Weighted clusters for the spin-1 bilinear-biquadratic model on the hyperhoneycomb lattice, J = (1, 1), b = 1.5

Spins 1 sit on the infinite hyperhoneycomb lattice (the three-coordinated net (10,3)-b). Its 3D cell has four sites (A1 to A4), and A2(0,1,0) is A2 shifted by (0,1,0) cells. Each cell's six bonds form two symmetry classes:
class 1, J₁ = 1: A1–A4, A2–A3 (making dimers)
class 2, J₂ = 1: A1–A2, A1–A2(0,1,0), A3–A4(0,0,−1), A3–A4(1,0,−1) (making chains)
H = Σ J [Sᵢ·Sⱼ + b (Sᵢ·Sⱼ)²] counts each bond once, with b = 1.5 and ħ = 1. Bound the ground-state energy per site, e.

Bounds are rounded outwards (lower ones down, upper ones up). Unless stated otherwise, gaps and percentages come from the printed numbers.

Let c₁, c₂ be the means of ⟨S·S⟩ over each class and q₁, q₂ those of ⟨(S·S)²⟩ over each class. Then e = 0.5 c₁ + c₂ + 0.75 q₁ + 1.5 q₂. One bond has S·S = −2, −1, 1 at total spin 0, 1, 2, with levels 4, 0.5, 2.5. Term by term, e ≥ (3/2) × 0.5 = 0.7500.

Any state bounds e from above. These repeat a unit along the given cell vectors, perhaps with commuting or disjoint gates on top, so that interval arithmetic can evaluate them on the infinite lattice.
optimized unit | repeated by | e ≤
four unentangled spins | (1,0,0) (0,1,0) (0,0,1) | 2.25 + 10⁻⁶
one 10-site and one 6-site cluster | (1,3,−1) (1,0,0) (0,1,1) | 1.8096
one 10-site and one 6-site cluster joined by two 3-site and five 2-site gates | (1,3,−1) (1,0,0) (0,1,1) | 1.7091

For Anderson's cluster bound, spread one cell's total couplings, 2 for c₁, 4 for c₂, 3 for q₁ and 6 for q₂, over the matching terms in a cluster, to make an operator W. Averaged over its symmetry copies, ⟨W⟩ = 4e in the ground state, so e ≥ λ/4 for its lowest eigenvalue λ. The weights can be tuned, and other terms added with weights that cancel over equivalent places, since neither changes that average. These are six of 27 clusters tried with tuned weights, each the best trade-off of bound and simplicity in its size range, except III, picked as a weaker contrast:
I, A1 with its three neighbours: A1, A4, A2, A2(0,1,0)
II, a class-2 bond with three of its four neighbours: A1, A2, A3, A4, A1(0,−1,0)
III, a class-1 bond with its four neighbours: A1, A4, A2, A2(0,1,0), A3(0,0,1), A3(−1,0,1)
IV, a class-2 bond with its four neighbours and one further site: A1, A2, A3, A4, A1(0,−1,0), A2(0,1,0), A3(0,1,0)
V, A1 with its three neighbours and four further sites: A1, A4, A2, A2(0,1,0), A3, A3(0,1,0), A1(0,1,0), A1(0,−1,0)
VI, A1 with its three neighbours and six further sites: A1, A4, A2, A2(0,1,0), A3, A3(0,1,0), A3(0,0,1), A3(−1,0,1), A1(0,1,0), A1(0,−1,0)

The table has certified lower bounds on e, with the number of free weights in brackets. The gap is from a row's best bound to the best trial state's energy, relative to 1.2909, that state's depth below the infinite-temperature energy 3.
cluster | sites | bonds by class | equal weights | tuned weights | added pair terms | added four-site terms | gap | seconds
I | 4 | 1+2 | 1.2922 | none free | none free | none free | 32% | <0.1
II | 5 | 2+2 | 1.2517 | 1.3141 (4) | 1.3210 (8) | 1.3211 (9) | 30% | 0.2
III | 6 | 1+4 | 1.2922 | none free | none free | none free | 32% | 0.1
IV | 7 | 3+3 | 1.2738 | 1.3746 (8) | 1.4192 (24) | 1.4232 (62) | 22% | 3
V | 8 | 3+4 | 1.3123 | 1.4148 (4) | 1.4412 (12) | 1.4427 (30) | 21% | 2
VI | 10 | 3+6 | 1.3121 | 1.4445 (6) | 1.4728 (18) | not run | 18% | 16
On VI, tuned weights close 33% of the gap from 1.3121 and added pair terms 7.1%. The 5 sites of II beat the 6 of III by 0.0289.

Number the sites of VI from 1 to 10. Each row's terms share its weight evenly.
for | terms | equal weight | mean in a ground state of that W | tuned weight
c₁ | 1–2 | 2/3 | −0.310 | 1.3
c₁ | 3–5, 4–6 | 4/3 | −0.878 | 0.7
c₂ | 1–3, 1–4 | 4/3 | −0.310 | 2.6
c₂ | 2–7, 2–8 | 4/3 | −0.878 | 0.7
c₂ | 3–10, 4–9 | 4/3 | −0.878 | 0.7
q₁ | 1–2 | 1 | 1.101 | 1.8
q₁ | 3–5, 4–6 | 2 | 1.013 | 1.2
q₂ | 1–3, 1–4 | 2 | 1.101 | 3.6
q₂ | 2–7, 2–8 | 2 | 1.013 | 1.2
q₂ | 3–10, 4–9 | 2 | 1.013 | 1.2
Equal weights let c₂ be −0.878 on 2–7 but −0.310 on the equivalent 1–3. Tuning gives these two terms the weights 0.35 and 1.3, and both means become −0.610 in a mixture of the tuned W's lowest states. For total Sᶻ = 0, 1, 2, 3, 4, W's lowest levels are 5.7779, 5.7779, 5.8778, 5.9396, 6.0838, and no other sector goes below the least of them. With these rounded weights, interval Cholesky factorization proves W ≥ 5.7778, so e ≥ 1.4444. The table's 1.4445 comes from a separate certificate, with the weights tuned to seven decimals.

That optimum still tells apart operators that the lattice makes equivalent. Added terms equalize the sets (a), (b) and (c) in turn, each the best of up to four tried, using eight of the twelve further free weights.
set | added terms | mean just before its turn | weight
(a) | S·S on 1–5, 1–6 | −0.035 | 0.07
(a) | S·S on 1–7, 1–8 | −0.035 | 0.21
(a) | S·S on 2–3, 2–4 | −0.110 | −0.1
(a) | S·S on 5–10, 6–9 | −0.612 | −0.18
(b) | (S·S)² on 1–5, 1–6 | 1.367 | 0
(b) | (S·S)² on 1–7, 1–8 | 1.393 | 0.23
(b) | (S·S)² on 2–3, 2–4 | 1.323 | −0.05
(b) | (S·S)² on 5–10, 6–9 | 1.161 | −0.18
(c) | S·S on 1–9, 1–10 | −0.070 | 0.07
(c) | S·S on 3–4 | −0.113 | −0.04
(c) | S·S on 7–8 | −0.353 | −0.03
The ten earlier weights are now 1.1, 0.9, 2.5, 0.58, 0.92, 1.71, 1.29, 3.74, 0.97, 1.29. With this rounding, W ≥ 5.8850, so e ≥ 1.4712, a gain of 0.0268. With unrounded weights, the three steps bring 68%, 29% and 3% of the gain. The table's 1.4728 comes from a separate certificate, with all 18 free weights tuned to seven decimals.

The best lower bound is the table's entry for VI with added pair terms, whose certificate isn't printed. So 1.4728 ≤ e ≤ 1.7091, which is 0.5409 to 0.7772 below the unentangled state's 2.25. Diagonalizing 12 sites with periods (1,2,0) (1,1,−1) (1,−1,0) gives an uncertified 1.5368.
uncertified mean | optimum of cluster VI | best trial state | difference × coefficient in e
c₁ | −0.5835 | −0.5850 | −0.0008
c₂ | −0.5833 | −0.4043 | 0.1790
q₁ | 1.0435 | 1.0356 | −0.0059
q₂ | 1.0435 | 1.0861 | 0.0639
The last column adds up to 0.2362, which differs from cluster VI's gap of 0.2363 owing to rounding.

Retuning cluster V, without added terms, at other values of b gives these bounds, beside its uncertified means:
b | e ≥ | c₁ | c₂ | q₁ | q₂
0 | −1.9396 | −1.30 | −1.29 | 2.35 | 2.33
0.5 | −0.3122 | −0.97 | −0.97 | 1.47 | 1.55
1 | 0.6189 | −0.76 | −0.66 | 1.08 | 1.11
2 | 2.1828 | −0.61 | −0.57 | 1.01 | 1.02
2.5 | 2.9437 | −0.59 | −0.55 | 1.01 | 1.01
3.5 | 4.4564 | −0.57 | −0.54 | 1.00 | 1.01
Used as a trial state at another b, the original ground state has energy e + (0.5 q₁ + q₂)(b − 1.5), which can't be below that row's bound. Since e ≤ 1.7091, b = 0.5 gives 0.5 q₁ + q₂ ≤ (−0.3122 − 1.7091)/(−1) ≤ 2.022.